Bounds on the addition energy of an 11-site piece of the triangular lattice in the extended Hubbard model

The sites, with one orbital each, lie on a triangular grid:

 1   2
   3       4   5
     6   7   8
   9  10      11

The 15 nearest-neighbour bonds are 1–2–3, 4–5, 6–7–8, 9–10, 1–3, 3–6, 4–7, 4–8, 5–8, 6–9, 6–10, 7–10 and 8–11. The Hamiltonian is H = −t Σ hᵢⱼ + U Σ nᵢ↑nᵢ↓ + V Σ (nᵢ − 1)(nⱼ − 1), where hᵢⱼ = Σσ (c†ᵢσ cⱼσ + h.c.) hops along a bond. Here t = −1, U = 4 and V = 1.5 on the bonds, so energies are in units of |t|.

E(N) is the lowest energy of this finite lattice model with N electrons and any spin. We bound Δ = E(7) + E(5) − 2E(6).

Bounds are rounded outwards (lower ones down, upper ones up). Differences and percentages come from the printed numbers.

The one-electron levels are −2.1579, −1.6457, −1.3649, −1 (twice), −0.4290, 0, 0.3270, 1.8256, 2.3196 and 3.1253, so six free electrons close a shell below a gap of 0.3649. The interaction alone is least for occupations such as 10010101010, 11010101010 and 11010201010, with 5, 6 and 7 electrons.

energy | N = 5 | N = 6 | N = 7 | second difference
free electrons | −8.9721 | −10.3370 | −11.3370 | 0.3649
least interaction energy | 1.5 | 0 | −0.5 | 1
best determinant found (upper bounds) | −3.812 | −6.428 | −8.507 | 0.537
Lanczos vector (upper bounds) | −4.233 | −6.826 | −8.940 | 0.479

The Lanczos vectors have spins 1/2, 1 and 1/2. To prove Δ > 0, lower bounds on E(5) and E(7) must add up to more than 2×(−6.826) = −13.652. For each N we minimize ⟨H⟩ over moments for which ⟨A†B⟩ is a positive semidefinite matrix and ⟨A†(Σnᵢ − N)⟩ = 0, averaging over the symmetry (1↔2), and verify the dual solution in interval arithmetic. For N = 5 and 7 every multiplet has a member with total Sᶻ = ½, so that is fixed too. At odd N, operators that lead to an impossible sector are set to annihilate the state. Rung 0 draws A and B from 1, cᵢσ, nᵢ, nᵢ↑nᵢ↓, cᵢ↑cᵢ↓ and the spins Sᵢ, and each later rung adds a family, all together with adjoints, spin-rotated images and i ↔ j.

rung | added | most moments | seconds | E(5) ≥ | E(6) ≥ | E(7) ≥ | Δ ≥ | Δ ≤
0 | – | 625 | 0.4 | −7.110 | −9.947 | −12.143 | −5.601 | 6.721
1 | nᵢ↓cᵢ↑ on the 11 sites | 899 | 0.9 | −6.762 | −9.587 | −11.746 | −4.856 | 6.001
2 | c†ᵢσ cⱼσ′ and cᵢσ cⱼσ′ on the 15 bonds | 3119 | 25 | −4.631 | −7.376 | −9.501 | −0.480 | 1.579
3 | Sᶻᵢcⱼ↑ + S⁻ᵢcⱼ↓ on the 15 bonds | 4452 | 66 | −4.593 | −7.324 | −9.440 | −0.381 | 1.475

No rung decides the sign of Δ, which the trial states put at 0.479. The last brackets on the three energies are 0.360, 0.498 and 0.500 wide, which makes that on Δ 1.856 wide, or 387% of the trial states' |Δ|.

Rung 1 gives these bounds when it is told less about the sector.

rung 1 with | E(5) ≥ | E(6) ≥ | E(7) ≥ | Δ ≥ | Δ ≤
no condition on Sᶻ | −6.825 | −9.587 | −11.759 | −4.932 | 6.001
only ⟨Σnᵢ⟩ = N | −6.830 | −9.592 | −11.760 | −4.938 | 6.011

These are some of the last rung's uncertified moments, with the symmetry-averaged trial states' in brackets.

moment | N = 5 | N = 6 | N = 7
⟨n₁⟩ | 0.167 (0.124) | 0.474 (0.562) | 0.596 (0.589)
⟨n₃⟩ | 0.776 (0.818) | 0.640 (0.594) | 0.677 (0.708)
⟨n₄⟩ | 0.501 (0.591) | 0.619 (0.637) | 0.699 (0.700)
⟨n₅⟩ | 0.211 (0.193) | 0.263 (0.229) | 0.373 (0.283)
⟨n₆⟩ | 0.760 (0.783) | 0.889 (1.011) | 0.919 (0.936)
⟨n₇⟩ | 0.607 (0.572) | 0.589 (0.536) | 0.604 (0.537)
⟨n₈⟩ | 0.920 (0.920) | 0.989 (0.995) | 1.146 (1.294)
Σ⟨nᵢ↑nᵢ↓⟩ | 0.295 (0.329) | 0.371 (0.446) | 0.542 (0.685)

Around other electron numbers, rung 2 gives:

N | E(N) ≥ | E(N) ≤ | Δ ≥ | trial Δ | Δ ≤
2 | 8.169 | 8.229 | – | – | –
3 | 2.993 | 3.178 | 0.526 | 0.888 | 1.258
4 | −1.287 | −0.985 | 0.332 | 0.915 | 1.519
5 | −4.631 | −4.233 | −0.197 | 0.655 | 1.451
6 | −7.376 | −6.826 | −0.480 | 0.479 | 1.579
7 | −9.501 | −8.940 | −0.264 | 1.113 | 2.235
8 | −10.768 | −9.941 | −0.768 | 0.858 | 2.512
9 | −11.149 | −10.084 | −1.400 | 0.294 | 2.424
10 | −10.800 | −9.933 | – | – | –